Weighted clusters for a compass–Γ-type model on the stacked honeycomb lattice, K = (−1, −1), Γ = −0.3

Spins 1/2 with Pauli matrices σ = (X, Y, Z) sit on the infinite stacked honeycomb lattice (identical layers directly above each other). Its 3D cell has two sites (A1, A2), and A2(−1,0,0) is A2 shifted by (−1,0,0) cells. Each cell's five bonds form two symmetry classes:
class 1, K₁ = −1: x-bonds A1–A2, A1–A2(−1,0,0), A1–A2(0,−1,0) (in a layer, making sheets)
class 2, K₂ = −1: y-bond A1–A1(0,0,1); z-bond A2–A2(0,0,1) (between layers, making chains)
H = Σ K σᵞᵢσᵞⱼ + Γ Σ (σᵅᵢσᵝⱼ + σᵝᵢσᵅⱼ) counts each bond once, with Γ = −0.3. Here γ is the bond's own axis, and α and β are the other two. Bound the ground-state energy per site, e.

Bounds are rounded outwards (lower ones down, upper ones up). Unless stated otherwise, gaps and percentages come from the printed numbers.

Let k₁, k₂ be the means of ⟨σᵞσᵞ⟩ over each class and g₁, g₂ those of ⟨σᵅσᵝ + σᵝσᵅ⟩ over each class. Then e = −1.5 k₁ − k₂ − 0.45 g₁ − 0.3 g₂. A symmetry that permutes the bonds' axes permutes X, Y and Z with them, by a rotation that includes time reversal if the permutation is odd. One bond is diagonal in Bell states, with levels 1, 1, −0.4, −1.6. Term by term, e ≥ −(5/2) × 1.6 = −4.0000.

Any state bounds e from above. These repeat a unit along the given cell vectors, perhaps with commuting or disjoint gates on top, so that interval arithmetic can evaluate them on the infinite lattice.
optimized unit | repeated by | e ≤
two unentangled spins | (1,0,0) (0,1,0) (0,0,1) | −1.5796
two spins with 5 commuting gates exp(−iθSᶻSᶻ), one a bond, in local axes | (1,0,0) (0,1,0) (0,0,1) | −1.7564
one 16-site cluster | (1,0,2) (1,0,−2) (1,−2,1) | −1.7045
one 16-site cluster joined by four 4-site gates | (1,0,2) (1,0,−2) (1,−2,1) | −1.7615

For Anderson's cluster bound, spread one cell's total couplings, −3 for k₁, −2 for k₂, −0.9 for g₁ and −0.6 for g₂, over the matching terms in a cluster, to make an operator W. Averaged over its symmetry copies, ⟨W⟩ = 2e in the ground state, so e ≥ λ/2 for its lowest eigenvalue λ. The weights can be tuned, and other terms added with weights that cancel over equivalent places, since neither changes that average. These are five of 27 clusters tried with tuned weights, each the best trade-off of bound and simplicity in its size range, except IV, picked as a weaker contrast:
I, A1 with four of its five neighbours: A1, A2(−1,0,0), A2(0,−1,0), A1(0,0,1), A1(0,0,−1)
II, a class-2 bond with five of its eight neighbours: A1, A1(0,0,1), A2(−1,0,0), A2(0,−1,0), A2(−1,0,1), A2(0,−1,1), A2
III, A1 with its five neighbours and two further sites: A1, A2, A2(−1,0,0), A2(0,−1,0), A1(0,0,1), A1(0,0,−1), A2(0,0,1), A2(0,0,−1)
IV, A1 with its five neighbours and two further sites: A1, A1(0,0,1), A1(0,0,−1), A1(0,0,2), A1(0,0,−2), A2, A2(−1,0,0), A2(0,−1,0)
V, a class-1 bond with its eight neighbours: A1, A2, A1(0,0,1), A1(0,0,−1), A2(0,0,1), A2(0,0,−1), A1(1,0,0), A1(0,1,0), A2(−1,0,0), A2(0,−1,0)

The table has certified lower bounds on e, with the number of free weights in brackets. The gap is from a row's best bound to the best trial state's energy, relative to that energy's magnitude, 1.7615.
cluster | sites | bonds by class | equal weights | tuned weights | added pair terms | added four-site terms | gap | seconds
I | 5 | 2+2 | −2.2466 | none free | −2.1866 (9) | none free | 24% | <0.1
II | 7 | 5+3 | −2.2764 | −2.1281 (6) | −2.1056 (84) | not run | 20% | 1
III | 8 | 5+4 | −2.2531 | −2.0001 (6) | −1.9625 (78) | not run | 11% | 4
IV | 8 | 3+4 | −2.4935 | −2.1478 (2) | −1.9777 (34) | −1.9759 (70) | 12% | 1
V | 10 | 7+4 | −2.1428 | −1.9496 (4) | −1.9294 (44) | not run | 9.5% | 6
On V, tuned weights close 51% of the gap from −2.1428 and added pair terms 5.3%.

Number the sites of V from 1 to 10. Each row's terms share its weight evenly.
for | terms | equal weight | mean in a ground state of that W | tuned weight
k₁ | 1–2 | −3/7 | 0.638 | −1.16
k₁ | 1–9, 1–10, 2–7, 2–8 | −12/7 | 0.781 | −1.29
k₁ | 3–5, 4–6 | −6/7 | 0.751 | −0.55
k₂ | 1–3, 1–4, 2–5, 2–6 | −2 | 0.416 | −2
g₁ | 1–2 | −9/70 | 0.479 | −0.25
g₁ | 1–9, 1–10, 2–7, 2–8 | −18/35 | 0.566 | −0.76
g₁ | 3–5, 4–6 | −9/35 | 1.689 | 0.11
g₂ | 1–3, 1–4, 2–5, 2–6 | −0.6 | 0.686 | −0.6
Equal weights let g₁ be 0.479 on 1–2 but 1.689 on the equivalent 3–5. Tuning gives these two terms the weights −0.25 and 0.055, and both means become 0.764 in a mixture of the tuned W's lowest states. With these rounded weights, interval Cholesky factorization proves W ≥ −3.8997, so e ≥ −1.9499. The table's −1.9496 comes from a separate certificate, with the weights tuned to seven decimals.

That optimum still tells apart operators that the lattice makes equivalent. Added terms equalize the sets (a), (b) and (c) in turn, each the best of up to four tried, using six of the 40 further free weights.
set | added terms | mean just before its turn | weight
(a) | X₁X₇, X₁X₈, X₂X₉, X₂X₁₀ | 0.517 | −0.22
(a) | X₇X₈, X₉X₁₀ | 0.595 | 0.22
(b) | X₁Y₅, X₁Y₆, X₂Z₃, X₂Z₄ | 0.260 | 0.23
(b) | Y₂X₃, Y₂X₄, Z₁X₅, Z₁X₆ | 0.208 | −0.55
(b) | X₃Y₉, X₃Y₁₀, X₄Y₉, X₄Y₁₀, X₅Z₇, X₅Z₈, X₆Z₇, X₆Z₈ | 0.238 | 0.16
(b) | Y₅X₇, Y₆X₇, Y₅X₈, Y₆X₈, Z₃X₉, Z₄X₉, Z₃X₁₀, Z₄X₁₀ | 0.244 | 0.16
(c) | Y₁Z₂ | 0.471 | −0.95
(c) | Y₁Z₉, Y₁Z₁₀, Z₂Y₇, Z₂Y₈ | 0.482 | 0.41
(c) | Y₃Z₅, Y₄Z₆ | 0.507 | 0.54
The eight earlier weights are now −1.21, −1.53, −0.26, −2, 0.19, −0.9, −0.19, −0.6. With this rounding, W ≥ −3.8719, so e ≥ −1.9360, a gain of 0.0139. With unrounded weights, the three steps bring 38.7%, 15.8% and 45.5% of the gain. The table's −1.9294 comes from a separate certificate, with all 44 free weights tuned to seven decimals.

The best lower bound is the table's entry for V with added pair terms, whose certificate isn't printed. So −1.9294 ≤ e ≤ −1.7615, which is 0.1819 to 0.3498 below the unentangled state's −1.5796. Diagonalizing 16 sites with periods (1,0,2) (1,0,−2) (1,−2,0) gives an uncertified −1.8605.
uncertified mean | optimum of cluster V | best trial state | difference × coefficient in e
k₁ | 0.5824 | 0.7868 | −0.3066
k₂ | 0.4861 | 0.2112 | 0.2749
g₁ | 0.7936 | 0.3469 | 0.2010
g₂ | 0.7088 | 0.7137 | −0.0015
The last column adds up to 0.1678, which differs from cluster V's gap of 0.1679 owing to rounding.

Retuning cluster III, without added terms, at other values of Γ gives these bounds, beside its uncertified means:
Γ | e ≥ | k₁ | k₂ | g₁ | g₂
−0.9 | −3.2733 | 0.45 | 0.57 | 0.96 | 0.81
−0.7 | −2.8287 | 0.48 | 0.57 | 0.94 | 0.78
−0.5 | −2.3982 | 0.53 | 0.56 | 0.92 | 0.72
−0.1 | −1.6997 | 0.79 | 0.41 | 0.47 | 0.27
0.1 | −1.6965 | 0.80 | 0.41 | −0.46 | −0.20
0.5 | −2.3369 | 0.48 | 0.63 | −0.94 | −0.54
Used as a trial state at another Γ, the original ground state has energy e + (1.5 g₁ + g₂)(Γ + 0.3), which can't be below that row's bound. Since e ≤ −1.7615, Γ = −0.1 gives 1.5 g₁ + g₂ ≥ (−1.6997 + 1.7615)/0.2 ≥ 0.309 and Γ = −0.9 gives 1.5 g₁ + g₂ ≤ (−3.2733 + 1.7615)/(−0.6) ≤ 2.520.